Smearing bounds for a quantum plasma of three species

Point charges Z fill space on a rigid background of charge density −3/(4πr_s³), with Coulomb forces, in Hartree units. We bound the ground-state energy per particle, ε, at r_s = 0.03, 0.2, 1 and 8.

Species | Fixed share | Z | Mass | Statistics
A | 0.1 | 1 | 1 | Bose
B | 0.5 | 2 | 3 | Fermi, one flavour
C | 0.4 | 5 | 8 | Fermi, four flavours

Bounds are rounded outwards (lower ones down, upper ones up) unless marked ≈, and each species' trial energy is rounded up. Gaps come from the printed numbers.

Following Lieb and Narnhofer, smear each charge over a radius R, with a share Q(y) of it within yR. By Newton's theorem that lowers the repulsion, and with the self-energies Z²α/R added the electrostatic energy is positive. Here α = (1 + ∫₀¹Q²/y² dy)/2. The background costs ZβR²/(2r_s³) more, with β = ∫₀¹y² dQ. The best R = r_s∛(Zα/β) bounds the potential energy by −cZ^(5/3)/r_s, where c = (3/2)∛(α²β).

(a) The density ∝ y²(1 + 3y)(1 − y²) has Q = (56/51)y⁵ + (140/51)y⁶ − (40/51)y⁷ − (35/17)y⁸, so Q²/y² = (3136/2601)y⁸ + (15680/2601)y⁹ + (1680/289)y¹⁰ − (22960/2601)y¹¹ − (27800/2601)y¹² + (2800/867)y¹³ + (1225/289)y¹⁴. Then 2α = 1 + 3136/23409 + 1568/2601 + 1680/3179 − 5740/7803 − 27800/33813 + 200/867 + 245/867 = 4086476/3347487, and β = 40/51 + 35/17 − 280/459 − 28/17 = 269/459. So ∛(α/β) = 1.014 and c ≤ 0.9033.

(b) The density ∝ y²(1 + y)(1 − y⁶) has Q = (132/127)y⁵ + (110/127)y⁶ − (60/127)y¹¹ − (55/127)y¹², so Q²/y² = (17424/16129)y⁸ + (29040/16129)y⁹ + (12100/16129)y¹⁰ − (15840/16129)y¹⁴ − (27720/16129)y¹⁵ − (12100/16129)y¹⁶ + (3600/16129)y²⁰ + (6600/16129)y²¹ + (3025/16129)y²². Then 2α = 1 + 1936/16129 + 2904/16129 + 1100/16129 − 1056/16129 − 3465/32258 − 12100/274193 + 1200/112903 + 300/16129 + 3025/370967 = 104945807/88290146, and β = 660/889 + 165/254 − 660/1651 − 330/889 = 14355/23114. So ∛(α/β) = 0.9854 and c ≤ 0.9047.

(c) The density ∝ y³(1 + 2y²) has Q = (2/5)y⁶ + (3/5)y⁸, so Q²/y² = (4/25)y¹⁰ + (12/25)y¹² + (9/25)y¹⁴. Then 2α = 1 + 4/275 + 12/325 + 3/125 = 19224/17875, and β = 3/10 + 12/25 = 39/50. So ∛(α/β) = 0.8834 and c ≤ 0.9131.

The uniform ball has α = β = 3/5 and c = 9/10, the best of these. Here ⟨Z^(5/3)⟩ = 0.1 + 0.5 × 3.1748 + 0.4 × 14.620 = 7.5354, which one radius for all would raise to ∛(⟨Z²⟩²⟨Z⟩) = ∛(12.1² × 3.1) = 7.6850. Ideal Fermi seas bound the kinetic energy by (0.5 × 0.17324 + 0.4 × 0.022218)/r_s² ≈ 0.095507/r_s². From above, fermions take the best of a Fermi sea, a polarized one and a polarized determinant of Gaussians on a bcc lattice while bosons take a Bogoliubov state or a bcc crystal of Gaussians. The species are either mixed but independent, or apart in neutral domains, and the table has each one's energy per particle.

r_s | 0.03 | 0.2 | 1 | 8
ε ≥, uniform balls of one radius | −124.5 | −32.20 | −6.821 | −0.8631
ε ≥, (a) | −120.8 | −31.65 | −6.712 | −0.8494
ε ≥, (b) | −121.2 | −31.70 | −6.722 | −0.8507
ε ≥, (c) | −123.3 | −32.02 | −6.786 | −0.8586
ε ≥, uniform balls with R ∝ ∛Z | −120.0 | −31.53 | −6.687 | −0.8463
A mixed | −2.1 (Bogoliubov) | −0.44 (Bogoliubov) | −0.103 (Bogoliubov) | −0.0237 (crystal)
B mixed | 150.6 (sea) | −1.95 (sea) | −1.257 (crystal) | −0.2130 (crystal)
C mixed | −195.2 (crystal) | −45.91 (crystal) | −10.365 (crystal) | −1.3715 (crystal)
ε ≤, mixed | −2.9 | −19.38 | −4.784 | −0.6574
A apart | −5.2 (Bogoliubov) | −1.16 (Bogoliubov) | −0.293 (Bogoliubov) | −0.0469 (crystal)
B apart | 348.2 (sea) | 0.05 (sea) | −1.626 (crystal) | −0.3013 (crystal)
C apart | −210.3 (crystal) | −52.22 (crystal) | −11.912 (crystal) | −1.5842 (crystal)
ε ≤, apart | 89.5 | −20.97 | −5.607 | −0.7890
best gap/(0.9⟨Z^(5/3)⟩/r_s) | 52% | 31% | 16% | 6.8%